Pairing of 26 active electrons in levels of a periodic 4×6 tight-binding lattice: quasi-spin bounds

Above three frozen levels, the model keeps six levels at ε = 0, 1, 2, 3, 4, 5 (in model units), with room for 6, 2, 6, 2, 2, 1 time-reversed pairs. Of the 26 electrons, one in level 4 and one in level 5 stay unpaired (seniority 2), and their fixed energy 7 is left out. With p_j pairs in level j, and S₊ = Σ S_j₊ creating a pair in any state,
H = 2 p₂ + 4 p₃ + 6 p₄ + 8 p₅ + 10 p₆ − G S₊S₋, G = 0.8.
Bound the lowest energy E in this sector.

Bounds are rounded outwards (lower ones down, upper ones up), and the terms that go into them to the safe side. Gaps come from the printed numbers, unless stated otherwise.

Blocking leaves Ω = 6, 2, 6, 1, 1, 1 places for 12 pairs. The levels are quasi-spins 3, 1, 3, 1/2, 1/2, 1/2, with S_j₊S_j₋ = p_j(Ω_j − p_j + 1). The Fermi sea p = (6, 2, 4, 0, 0, 0) gives E ≤ 20 − 0.8·(6·1 + 2·1 + 4·3) = 4. The total quasi-spin is ≤ 17/2, so its Casimir gives S₊S₋ ≤ 12·6 = 72 and E ≥ 20 − 0.8·72 = −37.6. The state φ that attains 72 fills each level to 12/17, and has energy (12/17)·52 − 57.6 ≤ −20.89.

Pair vibrations (RPA). Close the lowest three levels, with 14 pairs and energy 28. Let b = S_j₋/√Ω_j above and S_j₊/√Ω_j below. Then b†b is at most the number of excitations and [b, b†] ≤ 1, so Bogoliubov's sum of squares for true bosons, if stable, still bounds H from below. Give the bosons the coupling 0.11, and bound the other 0.69 of G by the Casimir. The modes solve
6/z + 2/(z − 2) + 6/(z − 4) + 1/(6 − z) + 1/(8 − z) + 1/(10 − z) = 1/0.11.
At z = 5.064 the left side is at most 1.1849 + 0.6528 + 5.6391 + 1.0684 + 0.3406 + 0.2026 < 1/0.11, so this chemical potential is stable, and the roots below that are ≤ 0.512, 2.218 and 5.064. Their shifts from the closed levels give the zero-point energy, and the two missing pairs count at the chemical potential, so E ≥ 28 − 2·5.064 − (0.512 − 0) − (2.218 − 2) − (5.064 − 4) − 0.69·72 ≥ −33.61.

Schur complement. The state φ draws 12 of 17 places without replacement, so its energy variance is (12·5/16)·[304/17 − (52/17)²] ≤ 31.973. Orthogonal to φ the quasi-spin is ≤ 15/2, so S₊S₋ ≤ 11·5 and H ≥ 20 − 0.8·55 = −24. With φ's energy rounded down, the lower root of (−20.895 − E)(−24 − E) = 31.973 gives E ≥ −28.32.

Two-level pieces. Write H as a sum of five pieces, each with one step of the spectrum and a share of G, so that E is at least the sum of their minima. With q pairs above level k, a piece is tridiagonal in q, for two quasi-spins that Perron–Frobenius makes maximal.
k | piece | quasi-spins | q | lowest ≥
1 | 2 q − 0.176 S₊S₋ | 3, 11/2 | 6 to 11 | 1.843
2 | 2 q − 0.192 S₊S₋ | 4, 9/2 | 4 to 9 | −2.221
3 | 2 q − 0.184 S₊S₋ | 7, 3/2 | 0 to 3 | −9.823
4 | 2 q − 0.152 S₊S₋ | 15/2, 1 | 0 to 2 | −8.843
5 | 2 q − 0.096 S₊S₋ | 8, 1/2 | 0 to 1 | −6.093
Piece 3 has diagonal (−6.624, −6.648, −5.936, −4.488) and off-diagonal −0.184·(√108, √176, √150). Shifted by 9.823, its pivots are 3.20, 2.03, 0.955, 0.015 > 0.
Piece 4 has diagonal (−7.296, −6.664, −5.424) and off-diagonal −0.152·(√96, √110). Shifted by 8.843, its pivots are 1.55, 0.745, 0.0089 > 0.
Piece 5 has diagonal (−5.76, −4.432) and off-diagonal −0.096·(√60). Shifted by 6.093, its pivots are 0.333, 0.00046 > 0.
Summing all five, E ≥ −25.14.

Barta. No off-diagonal element of H is positive, so E is at least the least local energy Hψ/ψ of any ψ > 0. With the amplitude Π x_j^p_j on each placement of the 12 pairs, Hψ/ψ = Σ 2ε_j p_j − G[12 + (Σ p_j/x_j)(Σ (Ω_j − p_j) x_j)]. For x = 1, 0.886, 0.768, 0.644, 0.543, 0.468, the five lowest of the 84 fillings p and the highest are
(1, 2, 6, 1, 1, 1): 52 − 0.8·(12 + 16.602·5) ≥ −24.01
(3, 0, 6, 1, 1, 1): 48 − 0.8·(12 + 16.344·4.772) ≥ −24.00
(2, 1, 6, 1, 1, 1): 50 − 0.8·(12 + 16.473·4.886) ≥ −23.99
(6, 2, 3, 1, 0, 0): 22 − 0.8·(12 + 13.717·3.315) ≥ −23.98
(6, 2, 4, 0, 0, 0): 20 − 0.8·(12 + 13.466·3.191) ≥ −23.98
(3, 2, 6, 1, 0, 0): 34 − 0.8·(12 + 14.623·4.011) ≥ −22.53
So E ≥ −24.01.

The projected BCS state (S₁₊ + 0.87 S₂₊ + 0.75 S₃₊ + 0.64 S₄₊ + 0.54 S₅₊ + 0.46 S₆₊)¹²|blocked⟩/12! has a squared norm of about 40.1, the t¹² coefficient of (1 + t)⁶ (1 + 0.7569 t)² (1 + 0.5625 t)⁶ (1 + 0.4096 t) (1 + 0.2916 t) (1 + 0.2116 t). It has ⟨p⟩ ≈ 4.81, 1.50, 4.12, 0.610, 0.520, 0.434 and, from unrounded values, Σ 2ε_j⟨p_j⟩ ≤ 31.66031 and ⟨S₊S₋⟩ ≥ 68.78592, so E ≤ 31.66031 − 0.8·68.78592 ≤ −23.3684. Barta's least and greatest local energies Hψ/ψ for a converged ψ > 0 (84 components, 20 ms) give −23.3702 ≤ E ≤ −23.3701, with ⟨p⟩ ≈ 4.81, 1.50, 4.12, 0.610, 0.523, 0.435. That upper bound is a gain of 27.3701 on the sea, of which this projected state misses 0.0062%.

The column G = 0.8 gives the gap from each lower bound above to −23.3701, as a share of that gain. The other two use their own gains, and retuned, unrounded bounds.
method | G = 0.2 | G = 0.8 | G = 3.2 | time
Casimir | 362% | 52% | 11% | <1 ms
bosons | 183% | 37% | 8.0% | 0.2 s
Schur | 303% | 18% | 0.15% | <1 ms
two-level pieces | 104% | 6.5% | 0.29% | 0.1 s
Barta | 40% | 2.3% | 0.10% | 30 ms